13 repelling beads joined by 33 springs into a bipyramid over an 11-gon

Classical beads a to m move in three dimensions. Each of the springs ab, ak, al, am, bc, bl, bm, cd, cl, cm, de, dl, dm, ef, el, em, fg, fl, fm, gh, gl, gm, hi, hl, hm, ij, il, im, jk, jl, jm, kl, km has the energy r²/2, and each of the 78 pairs of beads adds 1/r², r being their distance. Springs can cross. Enclose the lowest energy E₀.

Bounds are rounded outwards (lower ones down, upper ones up), the best c down, and energies in other dimensions up. Unless stated otherwise, gaps come from the printed bounds.

For any w > 0, 1/r² ≥ m(w) − wr²/2 with m = √(2w), and equality at w = 2/r⁴. Giving each pair a weight w leaves Σ m(w) plus a quadratic form in the positions, with the matrix Ω = L − L(w), where L is the springs' graph Laplacian and L(w) that of the weights. So Ω ⪰ 0 proves E₀ ≥ Σ m(w).

Equal weights. The degrees are 4, 4, 4, 4, 4, 4, 4, 4, 4, 4, 4, 11, 11, and det(λ − L) = λ(λ − 11)(λ − 13)(λ⁵ − 21λ⁴ + 172λ³ − 685λ² + 1323λ − 989)². Its lowest nonzero root, 2.3175, must cover the eigenvalue 13w of L(w), so w = 0.1782 (rounded down) and E₀ ≥ 46.56.

Paths. There are 33, 45 pairs at graph distances D = 1, 2. Try w = c/D⁴. By Cauchy–Schwarz a pair's r² is at most D times the sum of r² along a shortest path, so it loads each spring there by c/D³, shared equally among such paths. The loads, divided by c, are
al am bl bm cl cm dl dm el em fl fm gl gm hl hm il im jl jm kl km: 1 + (124/33)/8 = 1.4697
ab ak bc cd de ef fg gh hi ij jk: 1 + (2/3)/8 = 1.0833
Loads up to 1 keep Ω ⪰ 0, so c ≈ 0.6804. The unrounded c gives m ≈ 1.1665, 0.2916 and E₀ ≥ 51.61. Testing Ω directly allows c = 0.7763, for 55.13.

Free weights. E is convex in the Gram matrix of the beads, so its minimum in 12 dimensions is easy to find, and its unrounded distances give the best w, here rounded down.
pairs | D | r | w | m | r in 3D
ab ak bc cd de ef fg gh hi ij jk | 1 | 1.184 | 1.01 | 1.4213 | 1.12–1.14
al am bl bm cl cm dl dm el em fl fm gl gm hl hm il im jl jm kl km | 1 | 1.415 | 0.498 | 0.9980 | 1.20–1.74
ac aj bd bk ce df eg fh gi hj ik | 2 | 1.969 | 0.133 | 0.5158 | 1.83–2.08
ad ai be bj cf ck dg eh fi gj hk | 2 | 2.236 | 0.08 | 0.4000 | 1.90–2.58
ae ah bf bi cg cj dh dk ei fj gk | 2 | 2.198 | 0.0856 | 0.4138 | 1.86–2.80
af ag bg bh ch ci di dj ej ek fk | 2 | 2.139 | 0.0955 | 0.4370 | 2.07–2.78
lm | 2 | 0.923 | 2.75 | 2.3452 | 0.79
Ω has the diagonal 0.196, 0.196, 0.196, 0.196, 0.196, 0.196, 0.196, 0.196, 0.196, 0.196, 0.196, 2.772, 2.772, and exact elimination finds only the positive pivots 0.196, 0.195, 0.105, 0.06, 0.05, 0.04, 0.04, 0.03, 0.03, 0.02, 0.02, 0.01. So E₀ ≥ 59.36. Weights of 14 digits (0.01 s) give 59.46, and with the best of 150 descents in 3D,
59.46 ≤ E₀ ≤ 61.16.

Relative to the upper bound, the gap is 24% with equal weights, 16% with paths, 9.9% with the best c and 2.8% with free weights. The relaxed optimum spans 7 dimensions (numerically), with Σx² = 5.48, 5.48, 3.59, 3.59, 0.772, 0.772, 0.426 along its principal axes. The trial has Σx² = 8.12, 8.10, 6.04. Of the gap, from unrounded values, 1.2% is the quadratic form Ω, and the tangents lose 98.8%, led by the rows of al (47.9%), ae (15.7%) and af (14.1%). The best energies found in 1D (126.08) and in 2D (66.08) obey the same bound.